An acceptor in a spherical valence band without spin–orbit coupling under uniaxial strain

The Luttinger parameters are γ₁ = 1 and γ₂ = γ₃ = −0.1. With spin-1 matrices J, in effective atomic units, H = 0.3p² + 0.3(p·J)² + J_z² − 1/r. Enclose E, the lowest level with F_z = L_z + J_z = 0 and odd parity, in the 3D continuum.

Bounds are rounded outwards (lower ones down, upper ones up). Gaps and percentages come from the printed numbers.

The bands' inverse masses are 1.2 and 0.6. At p = 0 the states J_z = 1, 0, −1 have energies 1, 0 and 1, so the lowest edge is E₀ = 0. The kinetic energy is ½p·Gp for a 9×9 matrix G, whose symmetric choice has eigenvalues 0, 0.9 (×5) and 1.5 (×3). The momenta commute, so 0.3iε_abc J_c can be added to G_ab for free, which makes them 0.6 (×6) and 1.8 (×3).

The kinetic energy is at least 0.3p², and the sector's lowest Coulomb level has n = 2, so E ≥ −1/(2·0.6·2²) ≥ −0.2084. From above, the trial function r e^(−λr) with nℓ, m, spin = 2p, 0, 0 has ⟨H⟩ = 0.42λ² − 0.5λ, and λ = 0.6 gives E ≤ −0.1488.

To prove E ≥ ε, show that H − ε has no negative eigenvalue. For a share t of the kinetic energy, write H − ε = [t(p² + λ²)/2 − 1/r] + W. The bracket is diagonal in the Sturmians, which are Coulomb functions with the common exponent λ and ⟨1/r⟩ = 1. Its entries are tλn − 1, with n = radial nodes + ℓ + 1, so only the first few are negative. W is a sum of squares ‖Xψ‖². Projecting each Xψ on a few Sturmians can only lower it, and leaves a finite matrix (Bazley–Fox).

Now every square is projected on n ≤ N + 1 and ℓ ≤ max ℓ + 1. The upper bound is Rayleigh–Ritz's on n ≤ N, with its own λ, and both are checked in interval arithmetic.
N | max ℓ | functions | λ | t | lower | upper | gap/binding | seconds, given λ
2 | 1 | 3 | 0.75 | 0.59 | −0.1681 | −0.1497 | 0.12 | 0.08
3 | 2 | 6 | 0.75 | 0.57 | −0.1616 | −0.1505 | 0.070 | 0.08
4 | 3 | 12 | 1 | 0.31 | −0.15904 | −0.15742 | 0.010 | 0.09
6 | 5 | 27 | 1 | 0.31 | −0.15835 | −0.158174 | 0.0011 | 0.1
8 | 6 | 45 | 1.2 | 0.21 | −0.158254 | −0.1582278 | 1.7e-4 | 0.1
11 | 7 | 84 | 1.2 | 0.21 | −0.1582388 | −0.15823334 | 3.5e-5 | 0.1
15 | 8 | 132 | 1.5 | 0.14 | −0.15823442 | −0.15823380 | 3.9e-6 | 0.2
21 | 9 | 240 | 2 | 0.079 | −0.158233934 | −0.158233884 | 3.2e-7 | 0.3
The binding energy obeys 0.158233884 ≤ −E ≤ 0.158233934, and relative gaps use its lower end. The earlier lower bound falls short of the best upper one by 32% (heaviest mass).

At N = 11 and ε = −0.1582388, W = ½p·(G − 0.21)p + diag(1.0070388, 0.0070388, 1.0070388).

Keeping only the lowest angular momenta, at N = 11 and the same λ, with t searched afresh:
max ℓ | its weight in ψ at N = 21 (uncertified) | lower | upper
1 | 0.9723 | −0.173 | −0.1508
3 | 0.0273 | −0.15843 | −0.15808
5 | 3.8e-4 | −0.1582409 | −0.1582315

The best Ritz function's moments (uncertified), with the first trial's in brackets, are ⟨1/r⟩ ≈ 0.322 (0.300), ⟨r⟩ ≈ 3.92 (4.17), ⟨p²⟩ ≈ 0.432 (0.360) and ⟨J_z²⟩ ≈ 0.00289 (0).

Varying the coefficient of J_z²:
coefficient of J_z² | binding at least | at most
0 | 0.20833 | 0.20834
0.5 | 0.16078 | 0.16079
1 | 0.15823 | 0.15824
2 | 0.15665 | 0.15666
4 | 0.15572 | 0.15573

The sector's lowest level of H + gJ_z² is concave in g, and its slope is the mean ⟨J_z²⟩. So the chords between lower bounds at ±g and E ≤ −0.158233884 enclose that mean.
g | lower at g | lower at −g | mean ≥ | ≤
0.3 | −0.157540346 | −0.159401682 | 0.0023 | 0.0039
0.03 | −0.158149256 | −0.158323019 | 0.00282 | 0.00298
0.003 | −0.158225273 | −0.158242638 | 0.002870 | 0.002918